A sum of squares for a cluster–Ising model on an infinite two-leg ladder

Each site has a spin ½ with Pauli matrices X, Y, Z, and a string is a product of these. H is the sum of h over all shifts of the site numbers by multiples of 2. Enclose the ground-state energy per cell, e₀, for
  (a) h = −3Z₁X₃Z₄Z₅ − 3Z₂Z₃X₄Z₆ + 4X₁X₂ + 4X₁X₃ + 4X₂X₄
  (b) h = −3Z₁X₃Z₄Z₅ − 3Z₂Z₃X₄Z₆ − Y₁Y₂ − Y₁Y₃ − Y₂Y₄

Bounds are rounded outwards (lower ones down, upper ones up). Unless stated otherwise, percentages come from the rounded numbers as printed.

(a) Giving each term its own lowest eigenvalue, e₀ ≥ −18. The aim is to write the energy as a constant plus squares A†A, whose means cannot be negative. H is unchanged by shifts. Average the ground state over them, and write ≃ between operators that then have equal means. In A†A, two strings with real coefficients leave a cross term only if they commute, and a relative factor i reverses that. Take
  A₁ = 3 + 2X₁X₃ − Z₃X₅Z₆Z₇ − X₂X₃
    A₁² = 15 + 12X₁X₃ − 6Z₃X₅Z₆Z₇ − 6X₂X₃ − 4X₁X₂ ≃ 15 + 12X₁X₃ − 6Z₁X₃Z₄Z₅ − 6X₂X₃ − 4X₁X₂
  A₂ = 10 − Z₁X₃Z₄Z₅ − 3Z₂Z₃X₄Z₆ + 4X₄X₆ + 5X₅X₆
    A₂² = 151 − 20Z₁X₃Z₄Z₅ − 60Z₂Z₃X₄Z₆ + 80X₄X₆ + 100X₅X₆ + 6Z₁Z₂Y₃Y₄Z₅Z₆ + 40X₄X₅ ≃ 151 − 20Z₁X₃Z₄Z₅ − 60Z₂Z₃X₄Z₆ + 80X₂X₄ + 100X₁X₂ + 6Z₁Z₂Y₃Y₄Z₅Z₆ + 40X₂X₃
Let W = 20A₁² + 3A₂², and compare it with the energy term by term:
operator | coefficient in W | in 60h
Z₁X₃Z₄Z₅ | 20·(−6) + 3·(−20) = −180 | −180
Z₂Z₃X₄Z₆ | 3·(−60) = −180 | −180
X₁X₂ | 20·(−4) + 3·100 = 220 | 240
X₁X₃ | 20·12 = 240 | 240
X₂X₄ | 3·80 = 240 | 240
X₂X₃ | 20·(−6) + 3·40 = 0 | 0
Z₁Z₂Y₃Y₄Z₅Z₆ | 3·6 = 18 | 0
1 | 20·15 + 3·151 = 753 | 0
So 60h ≃ W − 753 + 20X₁X₂ − 18Z₁Z₂Y₃Y₄Z₅Z₆. As ⟨W⟩ ≥ 0 and no string's mean exceeds 1 in size, e₀ ≥ (−753 − 20 − 18)/60 = −791/60 ≥ −13.1834.

For an upper bound, take these blocks side by side (unnormalized, with Z = 1 on ↑), repeated every four sites:
  |↑↑⟩ + |↑↓⟩ − |↓↑⟩ − |↓↓⟩ on sites 1 and 3, with ⟨X₁⟩ = ⟨X₁X₃⟩ = −1, ⟨Z₁⟩ = ⟨Z₃⟩ = ⟨X₁Z₃⟩ = ⟨Z₁X₃⟩ = 0, ⟨X₃⟩ = 1
  |↑↑⟩ + |↑↓⟩ − |↓↑⟩ − |↓↓⟩ on sites 4 and 6, with ⟨X₄⟩ = ⟨X₄X₆⟩ = −1, ⟨Z₄⟩ = ⟨Z₆⟩ = ⟨X₄Z₆⟩ = ⟨Z₄X₆⟩ = 0, ⟨X₆⟩ = 1
A term's mean is the product of its parts' means in the blocks. The terms of h and of its shift by 2 give e₀ ≤ [4·(−1) + 4·(−1) + 4·(−1) + 4·(−1) + 4·(−1) + 4·(−1)]/2 = −12.

Hence −13.1834 ≤ e₀ ≤ −12, a gap of 9.9% of the trial energy's depth below the spectrum's mean (at 0). A ring of 12 sites gives −12.271 (uncertified). Of the unrounded lower bound's slack in that ring, in shares rounded to add up, the squares in turn hold 25%, 43%, and the leftover terms 32%.

(b) Term by term, e₀ ≥ −9. Average as before. Take
  A₁ = 3Z₁X₃Z₄Z₅ − 3Z₂Z₃X₄Z₆ − Y₃Y₅ + Y₄Y₆
    A₁² = 20 − 18Z₁Z₂Y₃Y₄Z₅Z₆ − 6Z₁Z₃Z₄X₅ − 6Z₂Z₃Z₄X₆ − 2Y₃Y₄Y₅Y₆ ≃ 20 − 18Z₁Z₂Y₃Y₄Z₅Z₆ − 6Z₁Z₃Z₄X₅ − 6Z₂Z₃Z₄X₆ − 2Y₁Y₂Y₃Y₄
  A₂ = 6 − 3Z₁X₃Z₄Z₅ − 3Z₂Z₃X₄Z₆ − Y₃Y₅ − Y₄Y₆ − Y₅Y₆
    A₂² = 57 − 36Z₁X₃Z₄Z₅ − 36Z₂Z₃X₄Z₆ − 12Y₃Y₅ − 12Y₄Y₆ − 12Y₅Y₆ + 18Z₁Z₂Y₃Y₄Z₅Z₆ + 6Z₁Z₃Z₄X₅ + 6Z₂Z₃Z₄X₆ + 2Y₃Y₄Y₅Y₆ + 2Y₃Y₆ + 2Y₄Y₅ ≃ 57 − 36Z₁X₃Z₄Z₅ − 36Z₂Z₃X₄Z₆ − 12Y₁Y₃ − 12Y₂Y₄ − 12Y₁Y₂ + 18Z₁Z₂Y₃Y₄Z₅Z₆ + 6Z₁Z₃Z₄X₅ + 6Z₂Z₃Z₄X₆ + 2Y₁Y₂Y₃Y₄ + 2Y₁Y₄ + 2Y₂Y₃
Let W = A₁² + A₂²:
operator | in W | in 12h
Z₁X₃Z₄Z₅ | −36 | −36
Z₂Z₃X₄Z₆ | −36 | −36
Y₁Y₂ | −12 | −12
Y₁Y₃ | −12 | −12
Y₂Y₄ | −12 | −12
Z₁Z₂Y₃Y₄Z₅Z₆ | −18 + 18 = 0 | 0
Z₁Z₃Z₄X₅ | −6 + 6 = 0 | 0
Z₂Z₃Z₄X₆ | −6 + 6 = 0 | 0
Y₁Y₂Y₃Y₄ | −2 + 2 = 0 | 0
Y₁Y₄ | 2 | 0
Y₂Y₃ | 2 | 0
1 | 20 + 57 = 77 | 0
So 12h ≃ W − 77 − 2Y₁Y₄ − 2Y₂Y₃. Thus e₀ ≥ (−77 − 2 − 2)/12 = −27/4 = −6.75.

For an upper bound, take the uniform mixture with Z₁X₃Z₄Z₅ = Z₂Z₃X₄Z₆ = 1, repeated every two sites. Only products of the fixed strings have nonzero means, so ⟨Y₁Y₂⟩ = ⟨Y₁Y₃⟩ = ⟨Y₂Y₄⟩ = 0. This gives ⟨h⟩ = −3 − 3 = −6.

Hence −6.75 ≤ e₀ ≤ −6, a gap of 13% of the trial energy's depth below the spectrum's mean (at 0). A ring of 12 sites gives −6.133. The squares hold 20%, 27%, and the leftover terms 53%.